Exact dimer ground states of a spin-(½, ½, 1) chain with one dimer and a lone spin per cell

Each cell n ∈ ℤ has spins aₙ, bₙ and cₙ of lengths ½, ½ and 1 (ħ = 1), in that order. With Tₙ = aₙ + bₙ,

H = D + λV, D = Σₙ 0.5 Tₙ², V = Σₙ [cₙ·Tₙ₊₁ + cₙ·Tₙ + 2 aₙ₊₁·Tₙ + cₙ₊₁·Tₙ].

Singlets on these dimers have energy 0. Bracket the range −λ₋ ≤ λ ≤ λ₊ in which no state is lower.

Bounds are rounded outwards (lower ones down, upper ones up), but values after ≈ are rounded to the nearest. Percentages come from the printed bounds.

If C is a spin, or a sum of spins, outside a dimer of total spin T, and has length at most ℓ, then −r T²/2 ≤ C·T ≤ ℓ T²/2, with r = 1 for ℓ = ½ and ℓ + 1 otherwise, the triplet being the worst case. H ≥ 0 as long as each dimer's term in D pays for its terms in λV.

For λ > 0, the terms of V, grouped by dimer, obey (cₙ₋₁ + cₙ + aₙ₊₁ + cₙ₊₁)·Tₙ + aₙ₊₁·Tₙ ≥ −(9/2 + 1) Tₙ²/2, so λ₊ ≥ 2/11. H is also the sum of the translates of

0.425 T₂² + 0.075 T₃² + λ[0.75 c₁·T₂ + 0.25 c₂·T₃ + 0.75 c₂·T₂ + 0.25 c₃·T₃ + 2 a₃·T₂ + c₃·T₂],

which on c₁…c₃ first turns negative at |λ| = 0.2000 for total spin 0, 0.2000 for 1, 0.1925 for 2 and 0.2347 for 3 (and no sooner for any other), so λ₊ ≥ 0.192.

Any state with ⟨λV⟩ < 0 wins once |λ| > ⟨D⟩/|⟨V⟩|. Trial states that gained little or nothing are left out. As a product state that repeats every two cells, couple b₁ + b₂ (spin 1) with a₂ to total spin ½, pointing down, so that, for example, ⟨b₁·a₂⟩ = −1/2, ⟨bᶻ₁⟩ = −1/3 and ⟨aᶻ₂⟩ = 1/6; couple c₂ + c₃ (spin 2) with a₃ to total spin 3/2, pointing up, so that, for example, ⟨c₂·a₃⟩ = −3/4, ⟨cᶻ₂⟩ = 9/10 and ⟨aᶻ₃⟩ = −3/10. Per cell this has ⟨D⟩ = 11/20 and ⟨V⟩ = −103/50, so λ₊ ≤ 55/206 ≈ 0.2670. The best state of a finite run, with singlets and unpolarized lone spins elsewhere, gives λ₊ ≤ 0.2245 on c₁…c₃ (total spin 2), 0.2235 on c₁…b₄ (2) and 0.2211 on c₁…c₄ (3). The shares printed above for c₁…c₃ are rounded, so its optimized bound below is higher. Sharing each term among its copies in a cluster, equally or optimally, gives these lower bounds on λ₊:

best cluster tried of each length | equal shares | optimized | short of 0.2211 by | time
a₁…c₂ | 0.164 | 0.179 | 19% | 0.03 s
c₁…c₃ | 0.150 | 0.193 | 13% | 0.05 s
c₁…a₄ | 0.171 | 0.199 | 10% | 0.1 s
a₁…c₃ | 0.163 | 0.204 | 7.7% | 0.3 s
c₁…c₄ | 0.176 | 0.208 | 5.9% | 2 s
a₁…b₄ | 0.1469 | 0.206 | 6.8% | 7 s

So 0.208 ≤ λ₊ ≤ 0.2211. The lower bound comes from the row c₁…c₄, and the upper from the finite run c₁…c₄, by separate certificates that are not printed.

For λ < 0, the terms of −V, grouped by dimer, obey −(cₙ₋₁ + cₙ + aₙ₊₁ + cₙ₊₁)·Tₙ − aₙ₊₁·Tₙ ≥ −(7/2 + 1/2) Tₙ²/2, so λ₋ ≥ 1/4.

As a product state that repeats every cell, point a₁, b₁, c₁ up. Per cell this has ⟨D⟩ = 1 and ⟨V⟩ = 4, so λ₋ ≤ 1/4. So λ₋ = 1/4 exactly.